Frustrating spins 1 on a doubly bridged pair of triangles

All 6 sites have spin s = 1. H = Σ J Sᵢ·Sⱼ over 8 bonds:
J = 1 on 1–2, 1–3, 4–6, 5–6
J = −1 on 2–5, 3–4
J = x on 2–3, 4–5
As x rises from 0, bound the first point x* at which the ground state's total spin changes.

Bounds are rounded outwards (lower ones down, upper ones up), and the intercepts and slopes of the states' lines are rounded up. Percentages come from the printed bounds.

Write H = A + xB. For x ≤ 0, Lieb–Mattis applies to the sublattices {1,6} and {2,3,4,5}, of spins 2×1 = 2 and 4×1 = 4, so S = 2. Let E be the lowest energy with S = 2, and F that of the other 6 sectors. Certified diagonalization (<0.1 s) gives, at x = 0:
S | multiplets | energy ≥ | slope ⟨B⟩ ≤
0 | 15 | −5.476 | −1.133
1 | 36 | −6.443 | −0.003
2 | 40 | −7.544 | 2.000
3 | 29 | −5.812 | 2.000
4 | 15 | −3.708 | 2.000
5 | 5 | −1.001 | 2.001
The one sector left out has energy ≥ 1.999.

Split B into solvable pieces:
  S₂·S₃ ≥ −1×(1 + 1) = −2; likewise S₄·S₅
So B ≥ −2×2 = −4. By Weyl, F ≥ −6.443 − 4x while E's state at x = 0 gives E ≤ −7.543 + 2x, so x* ≥ 1.1/6 ≥ 0.183.

E and F are concave, so they lie above their chords and below their states' lines ⟨A⟩ + x⟨B⟩. The spin holds while one of E's lines is under F's chords, and has changed once one of F's lines is under E's chords. A coarse scan first finds the spin changed at x = 1, so start there.
x = 1: E ≥ −5.555 with line −7.113 + 1.56x, and F ≥ −7.048 (S = 0) with line −5.262 − 1.784x.
  −7.543 + 2x minus F's chord is −1.1 at 0 and 1.505 at 1, so x* ≥ 1×1.1/2.605 ≥ 0.42.
  S = 1's line from x = 0, −6.442 − 0.003x, minus E's chord is 1.102 at 0 and −0.89 at 1, so x* ≤ 1×1.102/1.992 ≤ 0.56.
x = 0.5: E ≥ −6.545 with line −7.543 + 1.998x, and F ≥ −6.446 (S = 1) with line −6.441 − 0.008x.
  [0, 0.5] is safe: at worst, at 0.5, −6.544 < −6.446.
  −7.543 + 1.998x minus F's chord is −0.098 at 0.5 and 1.503 at 1, so x* ≥ 0.5 + 0.5×0.098/1.601 ≥ 0.530.
  −6.441 − 0.008x minus E's chord is 0.1 at 0.5 and −0.894 at 1, so x* ≤ 0.5 + 0.5×0.1/0.994 ≤ 0.551.
x = 0.56: E ≥ −6.4244 with line −7.5428 + 1.9972x, and F ≥ −6.4461 (S = 1) with line −6.4403 − 0.0102x.
  −7.5428 + 1.9972x minus F's chord is −0.0982 at 0.5 and 0.021732 at 0.56, so x* ≥ 0.5 + 0.06×0.0982/0.119932 ≥ 0.5491.
  −6.4403 − 0.0102x minus E's chord is 0.0996 at 0.5 and −0.021612 at 0.56, so x* ≤ 0.5 + 0.06×0.0996/0.121212 ≤ 0.5494.

So 0.5491 ≤ x* ≤ 0.5494. The width is 0.055% of the lower end, and Weyl's bound reached 33% of that end. To first order in x, S = 1 would cross at (−6.443 + 7.544)/(2 + 0.003) ≈ 0.550. Classical spins start to cant near 0.500. Further diagonalization finds a ground state with S = 1 at x = 0.551; S = 0 at x = 1 and 1.5; S = 1 at x = 2; S = 0 at x = 3, 5 and 10.